The first gap of the optical superlattice 6 cos 2x − 6 cos 4x + 3 cos 6x

An atom on the infinite line has H = −d²/dx² + V with V = 6 cos 2x − 6 cos 4x + 3 cos 6x, of period π, in recoil units. Bound the gap between bands 1 and 2.

Bounds are rounded outwards (lower ones down, upper ones up). Percentages, and bounds on the gap for this V, come from the printed numbers.

V is even, so by Floquet theory gap n lies between the levels aₙ and bₙ that grow out of cos nx and sin nx. Here they are a₁ and b₁, of antiperiod π. Adding the amplitudes gives V ≥ v = −15.

a₁ is the lowest level among cos x, cos 3x, cos 5x, …, where
V cos x = 3 cos x − 1.5 cos 5x + 1.5 cos 7x
V cos 3x = 1.5 cos 3x + 3 cos 5x − 3 cos 7x + 1.5 cos 9x
V cos 5x = −1.5 cos x + 3 cos 3x + 3 cos 7x − 3 cos 9x + 1.5 cos 11x
Twice the mean of f(H − E)g, for f and g up to cos 5x, is the matrix

  [4 − E, 0, −1.5]
  [0, 10.5 − E, 3]
  [−1.5, 3, 25 − E]

At E = 3.89 its pivots in Gaussian elimination (exact in sign) are 0.110, 6.61 and −0.706. As one is negative, min–max gives a₁ < 3.89. On the omitted waves H − E ≥ q² + v − E, where q ≥ 7 is the wave number. So the Schur complement is at least the matrix minus Σ uuᵀ/(q² + v − E), with u each wave's column of couplings. For the lower bound take E = 3.76:

omitted | u | denominator
cos 7x | (1.5, −3, 3) | 49 − 15 − 3.76 = 30.24
cos 9x | (0, 1.5, −3) | 81 − 15 − 3.76 = 62.24
cos 11x | (0, 0, 1.5) | 121 − 15 − 3.76 = 102.24

The entries that change are
(1, 1): 0.24 − 2.25/30.24 ≈ 0.165595
(1, 2): 0 + 4.5/30.24 ≈ 0.148810
(1, 3): −1.5 − 4.5/30.24 ≈ −1.648810
(2, 2): 6.74 − 9/30.24 − 2.25/62.24 ≈ 6.406231
(2, 3): 3 + 9/30.24 + 4.5/62.24 ≈ 3.369920
(3, 3): 21.24 − 9/30.24 − 9/62.24 − 2.25/102.24 ≈ 20.775772

The pivots become 0.166, 6.27 and 0.606. As none is negative, a₁ ≥ 3.76.

b₁ is the lowest level among sin x, sin 3x, sin 5x, …, where
V sin x = −3 sin x + 6 sin 3x − 4.5 sin 5x + 1.5 sin 7x
V sin 3x = 6 sin x − 1.5 sin 3x + 3 sin 5x − 3 sin 7x + 1.5 sin 9x
V sin 5x = −4.5 sin x + 3 sin 3x + 3 sin 7x − 3 sin 9x + 1.5 sin 11x
Up to sin 5x the matrix is

  [−2 − E, 6, −4.5]
  [6, 7.5 − E, 3]
  [−4.5, 3, 25 − E]

At E = −5.83 its pivots are 3.83, 3.93 and −0.152. As one is negative, b₁ < −5.83. For the lower bound take E = −6.11:

omitted | u | denominator
sin 7x | (1.5, −3, 3) | 49 − 15 + 6.11 = 40.11
sin 9x | (0, 1.5, −3) | 81 − 15 + 6.11 = 72.11
sin 11x | (0, 0, 1.5) | 121 − 15 + 6.11 = 112.11

The entries that change are
(1, 1): 4.11 − 2.25/40.11 ≈ 4.05390
(1, 2): 6 + 4.5/40.11 ≈ 6.11219
(1, 3): −4.5 − 4.5/40.11 ≈ −4.61219
(2, 2): 13.61 − 9/40.11 − 2.25/72.11 ≈ 13.35441
(2, 3): 3 + 9/40.11 + 4.5/72.11 ≈ 3.28679
(3, 3): 31.11 − 9/40.11 − 9/72.11 − 2.25/112.11 ≈ 30.74074

The pivots become 4.05, 4.14 and 0.155. As none is negative, b₁ ≥ −6.11.

So 9.59 ≤ a₁ − b₁ ≤ 10. With other numbers of waves in each sector:

waves | b₁ | a₁ | uncertainty/gap | time
1 | [−10.7, −1.9] | [−7, 5] | 211% | 2 ms
2 | [−6.8, −4.9] | [3.45, 4.01] | 25% | 3 ms
3 | [−6.11, −5.83] | [3.76, 3.89] | 4.2% | 3 ms
4 | [−6.044, −6.016] | [3.8044, 3.8087] | 0.33% | 3 ms
5 | [−6.0398, −6.0374] | [3.80503, 3.80584] | 0.033% | 3 ms
6 | [−6.03952, −6.03936] | [3.805123, 3.805180] | 0.0022% | 3 ms
7 | [−6.0395010, −6.0394940] | [3.8051281, 3.8051300] | 9.0×10⁻⁵% | 3 ms

The gap therefore lies in [9.8446221, 9.8446310].

A band's Wannier function is centred on x = 0 if its two edges have the same parity, and on π/2 otherwise (Kohn, Zak). Certified with up to 24 waves, and rounded outwards:

band | bottom | top | centre
1 | a₀ ≥ −6.0472 | b₁ ≤ −6.0394 | π/2
2 | a₁ ≥ 3.8051 | a₂ ≤ 4.7036 | 0
3 | b₂ ≥ 6.2408 | a₃ ≤ 9.5392 | π/2

Changing one amplitude:

amplitude of cos 6x | a₁ − b₁
−3 | [7.61, 7.62]
0 | [8.74, 8.75]
1.5 | [9.30, 9.31]
3 | [9.84, 9.85]
6 | [10.8, 10.9]
9 | [11.7, 11.8]